Casimir bounds for Cr₈ as a cube

All 8 sites are Cr³⁺ (s = 3/2). H = Σ J Sᵢ·Sⱼ over 12 bonds (model values, cm⁻¹):
J = 10 on 1–2, 1–4, 1–6, 2–3, 2–7, 3–4, 3–8, 4–5, 5–6, 5–8, 6–7, 7–8
Bound E₀, the lowest of its 65,536 energies, by splitting H into solvable pieces.

Bounds are rounded outwards (lower ones down, upper ones up). Gaps, the slack and its shares come from the printed numbers.

If H is a sum of pieces, E₀ is at least the sum of their lowest eigenvalues. S(A) sums the spins on the sites A, so S(A)² = Σ s(s+1) + 2Σ Sᵢ·Sⱼ. Two such spins of sizes a and b, coupled to c (written a ⊗ b → c), have S(A)·S(B) = [c(c+1) − a(a+1) − b(b+1)]/2. Images are under the 48 symmetries generated by (1 2)(3 4)(5 8)(6 7), (1 2)(3 6)(4 7)(5 8) and (1 4 3 2)(5 8 7 6).

Minimizing each bond, E₀ ≥ −12×10×(3/2)×(3/2 + 1) = −450. That would need S₁·S(2,4,6) = −3×3.75 = −11.25, below its minimum −8.25.

A star is a site with some of its neighbours. A linear program shares the couplings among stars:
  5 S₁·S(2,4,6) ≥ −5×(3/2)×(9/2 + 1) = −41.25 [8 images]
Pairs in several pieces get their full J: 2×5 = 10 on 1–2 (and pairs equivalent by symmetry). So E₀ ≥ −8×41.25 = −330. Bicliques such as S(1,3)·S(2,4) gain nothing.

Any state's mean energy bounds E₀ from above. A collinear state with 2, 4, 6, 8 down satisfies every bond and gives −12×22.5 = −270. In a coupled state Sᵢ acts as gᵢS(A) (projection theorem), with g = 1 at first. Joining A to B adds the energy K times the product S(A)·S(B), where K = Σ J gᵢgⱼ over the bonds between them:
  Align S(1,3,5) to 9/2: g = 1/3.
  Align S(2,6,8) to 9/2: g = 1/3.
  S(2,6,8) with S₇, 9/2 ⊗ 3/2 → 3: product (12 − 24.75 − 3.75)/2 = −8.25, K = 3×10×(1/3) = 10, energy −82.5; g scales by (24.75 − 8.25)/12 = 11/8 and −3/8.
  S(1,3,5) with S₄, 9/2 ⊗ 3/2 → 3: product (12 − 24.75 − 3.75)/2 = −8.25, K = 3×10×(1/3) = 10, energy −82.5; g scales by (24.75 − 8.25)/12 = 11/8 and −3/8.
  S(1,3,4,5) with S(2,6,7,8), 3 ⊗ 3 → 0: product (0 − 12 − 12)/2 = −12, K = 6×10×(11/24)×(11/24) = 605/48, energy −151.25.
So E₀ ≤ −2×82.5 − 151.25 = −316.25, with S = 0.

method | certified E₀ | relative gap to −323.37
12 bonds | ≥ −450.00 | 39%
+ 32 stars | ≥ −330.00 | 2.1%
+ 6 bicliques | ≥ −330.00 | 2.1%
+ mixtures of S(A)², S(B)², S(A)·S(B) (<0.1 s) | ≥ −330.00 | 2.1%
SDP, ⟨O†O⟩ ≥ 0 for O linear in the spins (3 moments, <0.1 s) | ≥ −450.01 | 39%
SDP, O quadratic (24 moments, <0.1 s) | ≥ −324.04 | 0.21%
collinear | ≤ −270.00 | 17%
coupled | ≤ −316.25 | 2.2%
matrix-product state (44 multiplets kept, S = 0, 0.3 s) | ≤ −323.37 | 0

Uncertified ⟨Sᵢ·Sⱼ⟩, averaged over images, in the matrix-product state (coupled state in brackets): −2.69 (−2.64) on 1–2. The last split's slack, −323.37 + 330 = 6.63, divides among its pieces by how far their means in that state (from unrounded correlations) exceed their minima:
piece | mean | minimum | share with images
5 S₁·S(2,4,6) | −40.422 | −41.25 | 100%